Frustrating spins 1/2 on a singly bridged pair of tetrahedra

All 8 sites have spin s = 1/2. H = Σ J Sᵢ·Sⱼ over 13 bonds:
J = 4 on 4–5
J = 1 on 1–4, 2–4, 3–4, 5–8, 6–8, 7–8
J = x on 1–2, 1–3, 2–3, 5–6, 5–7, 6–7
As x rises from 0, bound the first point x* at which the ground state's total spin changes.

Bounds are rounded outwards (lower ones down, upper ones up), and the intercepts and slopes of the states' lines are rounded up. Percentages come from the printed bounds.

Write H = A + xB. For x ≤ 0, Lieb–Mattis applies to the sublattices {1,2,3,5,6,7} and {4,8}, of spins 6×1/2 = 3 and 2×1/2 = 1, so S = 2. Let E be the lowest energy with S = 2, and F that of the other 4 sectors. Certified diagonalization (<0.1 s) gives, at x = 0:
S | multiplets | energy ≥ | slope ⟨B⟩ ≤
0 | 14 | −4.051 | −0.535
1 | 28 | −4.236 | 0.911
2 | 20 | −4.337 | 1.245
3 | 7 | −2.688 | 1.153
4 | 1 | 2.499 | 1.501

Split B into solvable pieces, with S(…) summing spins:
  0.5 S(1,2,3)² ≥ 0.5×(1/2)×(3/2) = 0.375
  0.5 S(5,6,7)² ≥ 0.5×(1/2)×(3/2) = 0.375
Subtract the squares' s(s+1) terms, 3×0.75 = 2.25. So B ≥ 0.375 + 0.375 − 2.25 = −1.5. By Weyl, F ≥ −4.236 − 1.5x while E's state at x = 0 gives E ≤ −4.336 + 1.245x, so x* ≥ 0.1/2.745 ≥ 0.0364.

E and F are concave, so they lie above their chords and below their states' lines ⟨A⟩ + x⟨B⟩. The spin holds while one of E's lines is under F's chords, and has changed once one of F's lines is under E's chords. A coarse scan first finds the spin changed at x = 0.5, so start there.
x = 0.5: E ≥ −3.735 with line −4.314 + 1.161x, and F ≥ −4.354 (S = 0) with line −4.013 − 0.679x.
  −4.336 + 1.245x minus F's chord is −0.1 at 0 and 0.6405 at 0.5, so x* ≥ 0.5×0.1/0.7405 ≥ 0.067.
  −4.013 − 0.679x minus E's chord is 0.324 at 0 and −0.6175 at 0.5, so x* ≤ 0.5×0.324/0.9415 ≤ 0.18.
x = 0.1: E ≥ −4.213 with line −4.335 + 1.23x, and F ≥ −4.146 (S = 1) with line −4.233 + 0.879x.
  [0, 0.1] is safe: at worst, at 0.1, −4.212 < −4.146.
  −4.335 + 1.23x minus F's chord is −0.066 at 0.1 and 0.634 at 0.5, so x* ≥ 0.1 + 0.4×0.066/0.7 ≥ 0.137.
  −4.013 − 0.679x minus E's chord is 0.1321 at 0.1 and −0.6175 at 0.5, so x* ≤ 0.1 + 0.4×0.1321/0.7496 ≤ 0.171.
x = 0.19: E ≥ −4.103 with line −4.333 + 1.216x, and F ≥ −4.178 (S = 1) with line −4.104 − 0.38x.
  −4.335 + 1.23x minus F's chord is −0.066 at 0.1 and 0.0767 at 0.19, so x* ≥ 0.1 + 0.09×0.066/0.1427 ≥ 0.1416.
  −4.104 − 0.38x minus E's chord is 0.071 at 0.1 and −0.0732 at 0.19, so x* ≤ 0.1 + 0.09×0.071/0.1442 ≤ 0.1444.
x = 0.143: E ≥ −4.16 with line −4.3348 + 1.2231x, and F ≥ −4.1594 (S = 1) with line −4.1063 − 0.3708x.
  [0.1, 0.143] is safe: at worst, at 0.143, −4.1598 < −4.1594.
  −4.3348 + 1.2231x minus F's chord is −0.0004967 at 0.143 and 0.075589 at 0.19, so x* ≥ 0.143 + 0.047×0.0004967/0.0760857 ≥ 0.1433.
  −4.1063 − 0.3708x minus E's chord is 0.0006756 at 0.143 and −0.073752 at 0.19, so x* ≤ 0.143 + 0.047×0.0006756/0.0744276 ≤ 0.1435.

So 0.1433 ≤ x* ≤ 0.1435. The width is 0.14% of the lower end, and Weyl's bound reached 25% of that end. To first order in x, S = 0 would cross at (−4.051 + 4.337)/(1.245 + 0.535) ≈ 0.161. Classical spins start to cant near 0.333. Further diagonalization finds a ground state with S = 1 at x = 0.144; S = 0 at x = 0.5, 1, 1.5, 2, 3, 5 and 10.